Cluster expansion of a lattice gas on the stacked triangular lattice: how to share the energy among clusters

The infinite stacked triangular lattice consists of the integer points (x, y, z), with metric R² = x² + xy + y² + 2z². Each site has an occupation n = 0 or 1, and H = Σ V nᵢnⱼ + Σ W nᵢnⱼnₖ − Σ μ nᵢ, counting each pair once, with couplings labelled by symmetry class. W₁ acts on every image of the equilateral triangle (0,0,0), (1,0,0), (0,1,0) (2 per site). W₂ acts on every image of the triangle (0,0,0), (1,0,0), (1,1,0) (6 per site).

class | R² | example | pairs per site
1 | 1 | (0,0,0) to (1,0,0) | 3
2 | 2 | (0,0,0) to (0,0,1) | 1
3 | 3 | (0,0,0) to (1,0,1), Δz = ±1 | 6

Bound the ground-state energy per site, E₀, for (V₁, V₂, V₃, W₁, W₂, μ) = (6, 2, 1, −3, −1, 16), (3, 2, −1, 1, 1, 25) and (6, 3, 2, 2, −1, 28).

With spatial averages θ = ⟨n⟩, P = ⟨nᵢnⱼ⟩ and T = ⟨nᵢnⱼnₖ⟩, the energy per site is E = 3V₁P₁ + V₂P₂ + 6V₃P₃ + 2W₁T₁ + 6W₂T₂ − μθ. If a cluster's energy ε averages to E over its symmetry images, then E₀ ≥ min ε. Equal shares divide each coefficient by the number of such terms in the cluster. Optimized shares, from a linear program, move weight between terms that are congruent under the lattice's symmetries. Consistent marginals also allow differences of congruent products that are not in H, which average to zero too. Every bound is checked exactly on all states. The clusters need not be nested, and a site's letter also stands for its value.

sites | cluster | terms in θ, P₁, P₂, P₃, T₁, T₂ | states up to symmetry
9 | a (0,0,−1), b (0,−1,0), c (1,−1,0), d (−1,0,0), e (0,0,0), f (1,0,0), g (−1,1,0), k (0,1,0), l (0,0,1) | 9, 12, 2, 12, 6, 12 | 78
10 | a (0,0,−1), b (0,−1,0), c (1,−1,0), d (−1,0,0), e (0,0,0), f (1,0,0), g (−1,1,0), k (0,1,0), l (1,1,0), m (0,0,1) | 10, 14, 2, 12, 7, 14 | 432
14 | a (1,0,0), b (2,0,0), c (0,1,0), d (1,1,0), e (2,1,0), f (0,2,0), g (1,2,0), k (1,0,1), l (2,0,1), m (0,1,1), o (1,1,1), p (2,1,1), r (0,2,1), s (1,2,1) | 14, 24, 7, 24, 12, 24 | 904

For (6, 2, 1, −3, −1, 16), take particles only where z ≡ 0 mod 2 (2-site cell, space group P6/mmm). Its moments (θ, P₁, P₂, P₃, T₁, T₂) are (1/2, 1/2, 0, 0, 1/2, 1/2), so E₀ ≤ −5. The table gives a lowest state of each cluster under equal shares, and its lower bounds. Gaps, in brackets, are relative to the ordering energy (a uniformly random configuration’s energy minus this one’s), −3 + 5 = 2. Consistent marginals gain nothing over optimized shares on these clusters.

sites | lowest state | equal | optimized
9 | 011111110 | −58/9 (72%) | −28/5 (30%)
10 | 0111111110 | −34/5 (90%) | −28/5 (30%)
14 | 01100010110001 | −6 (50%) | −5

So E₀ = −5. On 9 sites equal shares pick 011111110, which, averaged over the cluster's symmetries, gives ⟨b⟩ = 1 but ⟨a⟩ = 0, although these are congruent.

For (3, 2, −1, 1, 1, 25), take vacancies only at (0,0,0), with periods (1,0,1), (1,0,−1), (0,2,0) (4-site cell, space group Fmmm). Its moments are (3/4, 1/2, 1/2, 7/12, 1/4, 1/4), so E₀ ≤ −59/4. Gaps, in brackets, are relative to the ordering energy, −41/4 + 59/4 = 9/2. Consistent marginals gain nothing over optimized shares on these clusters.

sites | lowest state | equal | optimized
9 | 111101111 | −373/18 (133%) | −59/4
10 | 1111001111 | −41/2 (128%) | −59/4
14 | 11101111110111 | −213/14 (10%) | −59/4

So E₀ = −59/4. On 9 sites equal shares pick 111101111, which gives ⟨e⟩ = 0 but ⟨a⟩ = 1.

For (6, 3, 2, 2, −1, 28), take particles only where 2x − 2y + 3z ≡ 0, 1, 3 mod 6 (6-site cell, space group P-6m2). Its moments are (1/2, 1/6, 1/3, 1/6, 0, 1/6), so E₀ ≤ −9. Gaps, in brackets, are relative to the ordering energy, −6 + 9 = 3. Consistent marginals gain nothing over optimized shares on these clusters.

sites | lowest state | equal | optimized
9 | 011101110 | −38/3 (122%) | −19/2 (17%)
10 | 0111001110 | −408/35 (89%) | −19/2 (17%)
14 | 01100010110001 | −75/7 (57%) | −9

So E₀ = −9.

The linear programs for the two largest clusters took 0.2 s on 10 sites and 0.4 s on 14 sites.